Two protons and three neutrons in the 0d5/2 shell with a quadrupole force: bounds on the lowest I = 5/2, T = 1/2 level

Two protons and three neutrons occupy one j = 5/2 orbit, a finite basis of 12 states. In MeV,
H = −n₀ − 0.66 n₁ − 0.1 n₂ + 0.41 n₃ + 0.5 n₄ − 0.36 n₅,
where n_J counts the pairs of angular momentum J = 0, …, 5 (isospin 1 for even J, 0 for odd). The pair energies are those of a pure quadrupole–quadrupole attraction, rounded. Bound E, the lowest of the four levels with total spin I = 5/2 and isospin T = 1/2.

Bounds are rounded outwards (lower ones down, upper ones up), and the certificate's collected terms down. Gaps and percentages come from the printed numbers.

⟨H⟩ depends only on the mean n_J ≥ 0, so minimizing it under any conditions that every state obeys bounds E from below. There are 5·4/2 = 10 pairs, so E ≥ 10·(−1) = −10. Written as a sum over pairs, T² fixes Y = n₀ + n₂ + n₄ at T(T + 1)/2 + 3·5·3/8 = 6. Likewise I² fixes X = 2 n₁ + 6 n₂ + 12 n₃ + 20 n₄ + 30 n₅ at I(I + 1) + 5·3·j(j + 1) = 35/4 + 525/4 = 140. These sum rules give −5.94, at n₀ = 5, n₄ = 1 and n₅ = 4.

The square of the rank-k multipole operator (k = 2, …, 5) can't be negative. Recoupled into pairs, it is G_k = 5 + 2 Σ R_k(J) n_J ≥ 0, with R_k(J) = −6(−1)^J{5/2 5/2 J; 5/2 5/2 k} (a 6j symbol). The isovector one (k ≥ 1) is G′_k = 15 + 2 (Σ_(J even) − 3 Σ_(J odd)) R_k(J) n_J ≥ 0. The SO(5) quasi-spin Casimir gives n₀ = [(5 − v)(13 − v)/4 + t(t + 1) − 3/4]/6 at seniority v and reduced isospin t. State counting allows (v, t) = (1, 1/2), (3, 1/2) and (5, 1/2), with n₀ = 2, 5/6 and 0, so n₀ ≤ 2.

Of these 10 inequalities the minimum violates four. Each step imposes the violated one that raises the bound most. Bounds come from the unrounded minima.
1. G₅ = 5 − (462 n₀ − 330 n₁ + 165 n₂ − 55 n₃ + 11 n₄ − n₅)/231 is −5.03 there. Imposing G₅ ≥ 0 gives E ≥ −3.77, at n₀ = 162/49, n₁ ≈ 1.21, n₄ = 132/49 and n₅ ≈ 2.79. In its place, n₀ ≤ 2 would give −3.89, G′₁ (which was −12) would give −4.28 and G₃ (which was −5.0) would give −5.05.
2. Imposing n₀ ≤ 2 gives E ≥ −3.35, at n₀ = 2, n₁ = 67/91, n₂ = 256/91, n₄ = 108/91 and n₅ = 297/91. In its place, G₃ (which was −4.1) would give −3.51.
3. G′₁ = 15 − (70 n₀ − 186 n₁ + 46 n₂ − 66 n₃ − 10 n₄ + 150 n₅)/35 is −2.43 there. Imposing G′₁ ≥ 0 gives E ≥ −3.18, at n₀ = 2, n₁ ≈ 0.9263, n₂ ≈ 2.433, n₄ ≈ 1.567 and n₅ ≈ 3.074.
Now all 10 hold, and G₅ is no longer tight. For a certificate, subtract the conditions with rounded multipliers, collect terms, and give all 10 pairs the lowest coefficient:
H ≥ H − 0.643 (2 − n₀) − 0.0703 G′₁ − 0.887 (Y − 6) − 0.0348 (X − 140)
≥ 7.8535 − 1.1034 n₀ − 1.1032 n₁ − 1.1035 n₂ − 0.1402 n₃ − 1.1031 n₄ − 1.1028 n₅
≥ 7.8535 − 10·1.1035 ≥ −3.19. The unrounded certificate, which isn't printed, proves the stronger −3.18.
Leaving out one group at a time, the linear program falls to −3.50 without seniority and to −3.35 without the G′_k, and can spare the even-rank G_k or the odd-rank G_k.

Trial states in this sector bound E from above. The one of seniority 1, with n_J ≈ 2.00, 0.57, 1.43, 1.33, 2.57, 2.10, gives E ≤ −1.44. The best I = 5/2, T = 1/2 vector in 28 determinants (10 ms), with n_J ≈ 1.61, 0.97, 2.24, 0.51, 2.15, 2.52, gives E ≤ −2.10. (A state of greatest G₂ does as well, to two decimals.) The best vector's excess of 1.09 MeV over −3.19 comes from the certificate's terms (multiplier times value in the unrounded state), led by 0.9633·0.510 for n₃ (45%), 0.0703·4.78 for G′₁ (31%) and 0.643·0.389 for (2 − n₀) (23%). The other 1% is rounding and smaller terms.

For O of the form a†a†a† (T1) or a†a†a (T2), the three-body terms of O†O + OO† ≥ 0 cancel, which leaves 25 matrix conditions on the n_J, of size ≤ 6. Step 3 violates ten, above all T2 at rank 7/2 and isospin 1/2. That one implies −77 n₀ + 230 n₁ − 23 n₂ + 186 n₃ + 36 n₄ − 55 n₅ ≥ 0, where step 3 has −110, and this cut alone gives −2.94. With all 25, a minimum (uncertified) has n_J ≈ 1.94, 0.99, 2.04, 0.28, 2.03, 2.73.
conditions | E ≥ | gap | time
sum rules | −5.94 | 141% | <1 ms
linear program | −3.18 | 40% | 1 ms
+ T1 | −2.98 | 32% | 20 ms
+ T2 | −2.65 | 20% | 50 ms
Gaps to the upper bound are shares of the 2.72 MeV of binding below 0.62, the mean energy of all T = 1/2 states. So −2.65 ≤ E ≤ −2.10 MeV, with the lower bound from the T2 row, whose own certificate isn't printed.

Adding ⟨H⟩ ≤ −2.1 and extremizing each n_J encloses its mean in the true lowest state.
J | linear program | + T1, T2
0 | 0.32 to 2.00 | 1.08 to 2.00
1 | 0.27 to 1.76 | 0.61 to 1.42
2 | 1.32 to 4.83 | 1.58 to 3.04
3 | 0.00 to 1.06 | 0.04 to 0.89
4 | 0.84 to 3.01 | 1.74 to 2.43
5 | 2.24 to 3.08 | 2.39 to 2.74
An average state of this isospin has n₀ = 0.4, so the lowest one has at least 2.7 times as many J = 0 pairs.